When does a Dirac level dive? Critical couplings of a Coulomb field with a conical cap

In the continuum in three dimensions (ħ = c = 1, unit mass), the radial Dirac equations are G′ + κG/r = (1 + E − V)F and F′ − κF/r = (1 − E + V)G. Here V = −ζf, with f = (2 − r/4)/4 for r < 4 and 1/r beyond. For κ = −1, 1 and −2, bound the ζ at which the lowest level reaches the lower continuum, E = −1. Errors are relative to that ζ.

Bounds are rounded outwards (lower ones down, upper ones up). Errors come from the printed numbers.

At E = −1, eliminating F leaves the form ∫[(G′ + κG/r)²/(ζf) + (2 − ζf)G²] dr, which is positive until the level dives. Completing the square with any y(r) gives ζ ≥ inf L, where L = (2 + y′ − 2κy/r)/((1 + y²)f). Setting the form to zero for a trial G, with averages in G², gives ζ ≤ (1 + √(1 + PK))/P, with P = ⟨f⟩ and K = ⟨(G′/G + κ/r)²/f⟩. From a simple start, and with coefficients from convex optimization, each step adds the term that does best and can be rounded and proved in interval arithmetic, with near ties going to the shorter formula. A few of the others, picked by rank, are compared with it, using unrounded and uncertified optima. The tables give L at a few radii, the lower bound's error, and the time to round and prove it. Errors are measured from the middle of a validated node count's interval.

Take κ = −1.
1. With y = 0.3, L = (2 + 0.6/r)/(1.09f) ≥ 5.39, tightest at r ≈ 1.3.
2. Adding r/√(25 + r²) removes 94% of the error. That gain would be 99.6% as large with e^(−0.2r) and 33% with r/(4 + r²). With y = 0.03 + 17r/(15√(25 + r²)), y′ + 2y/r = 0.06/r + 17(75 + 2r²)/(15(25 + r²)^(3/2)) and L ≥ 5.833, tightest at r ≈ 0.67 and 2.0.
A node count gives 5.8599 < ζ < 5.8600.
step | L(0.3) | L(0.82) | L(1.5) | L(2.3) | L(4) | error | time
1 | 7.63 | 5.58 | 5.42 | 5.82 | 7.89 | 8.0% | 20 ms
2 | 5.923 | 5.836 | 5.842 | 5.839 | 6.414 | 0.46% | 90 ms
G = r e^(−0.91r) has P ≈ 0.3972213 and K = ⟨0.91²/f⟩ ≈ 2.143556, so ζ ≤ 5.943 (1.4%). G = r e^(−0.26r²) has P ≈ 0.402202 and K = ⟨(0.52r)²/f⟩ ≈ 2.14010, so ζ ≤ 5.878 (0.31%).

Take κ = 1.
1. With y = −0.3, L = (2 + 0.6/r)/(1.09f) ≥ 5.39, tightest at r ≈ 1.3.
2. Adding 1/√r removes 93% of the error. That gain would be 97% as large with 1/(1 + r). With y = 1.33 − 2.098/√r, y′ − 2y/r = −2.66/r + 5.245/r^(3/2) and L ≥ 6.567, tightest at r ≈ 0.76 and 2.2.
3. Adding r e^(−0.5r) removes 57% of the error. That gain would be 79% as large with r/(4 + r²). With y = 1.7 − 2.23/√r − 0.352r e^(−0.5r), y′ − 2y/r = −3.4/r + 5.575/r^(3/2) + 0.176(2 + r)e^(−0.5r) and L ≥ 6.614, tightest at r ≈ 1.1 and 2.6.
A node count gives 6.64909 < ζ < 6.64910.
step | L(0.4) | L(1) | L(1.7) | L(2.6) | L(4) | error | time
1 | 6.76 | 5.45 | 5.48 | 6.06 | 7.89 | 19% | 10 ms
2 | 6.841 | 6.592 | 6.601 | 6.596 | 7.380 | 1.2% | 90 ms
3 | 7.012 | 6.617 | 6.626 | 6.615 | 6.888 | 0.53% | 0.1 s
G = r² e^(−1.2r) has P ≈ 0.370103 and K = ⟨(3/r − 1.2)²/f⟩ ≈ 3.24635, so ζ ≤ 6.711 (0.93%). G = r³ e^(−1.7r) has P ≈ 0.371413 and K = ⟨(4/r − 1.7)²/f⟩ ≈ 3.13965, so ζ ≤ 6.6551 (0.090%).

Take κ = −2.
1. With y = 0.4, L = (2 + 1.6/r)/(1.16f) ≥ 6.42, tightest at r ≈ 1.9.
2. Adding r/√(100 + r²) removes 96% of the error. That gain would be 98% as large with e^(−0.1r). With y = 0.033 + 2.12r/√(100 + r²), y′ + 4y/r = 0.132/r + 8.48(125 + r²)/(100 + r²)^(3/2) and L ≥ 6.87, tightest at r ≈ 0.98 and 2.4.
3. Adding r/√(25 + r²) removes 35% of the error. That gain would be 98% as large with r/(25 + r²). With y = 0.05 + 3.1r/√(100 + r²) − 0.553r/√(25 + r²), y′ + 4y/r = 0.2/r + 12.4(125 + r²)/(100 + r²)^(3/2) − 0.553(125 + 4r²)/(25 + r²)^(3/2) and L ≥ 6.877, tightest at r ≈ 1.3 and 2.6.
A node count gives 6.89025 < ζ < 6.89026.
step | L(0.7) | L(1.3) | L(2) | L(2.8) | L(4) | error | time
1 | 8.10 | 6.65 | 6.44 | 6.82 | 8.28 | 6.8% | 10 ms
2 | 6.887 | 6.875 | 6.875 | 6.879 | 7.149 | 0.29% | 90 ms
3 | 6.949 | 6.877 | 6.881 | 6.879 | 7.045 | 0.19% | 0.1 s
G = r² e^(−1.2r) has P ≈ 0.370103 and K = ⟨1.2²/f⟩ ≈ 4.00628, so ζ ≤ 6.960 (1.0%). G = r³ e^(−1.7r) has P ≈ 0.371413 and K = ⟨(1/r − 1.7)²/f⟩ ≈ 3.87115, so ζ ≤ 6.8963 (0.088%).

The local and trial bounds alone prove that κ = −1 dives before κ = 1, and prove that κ = 1 dives before κ = −2.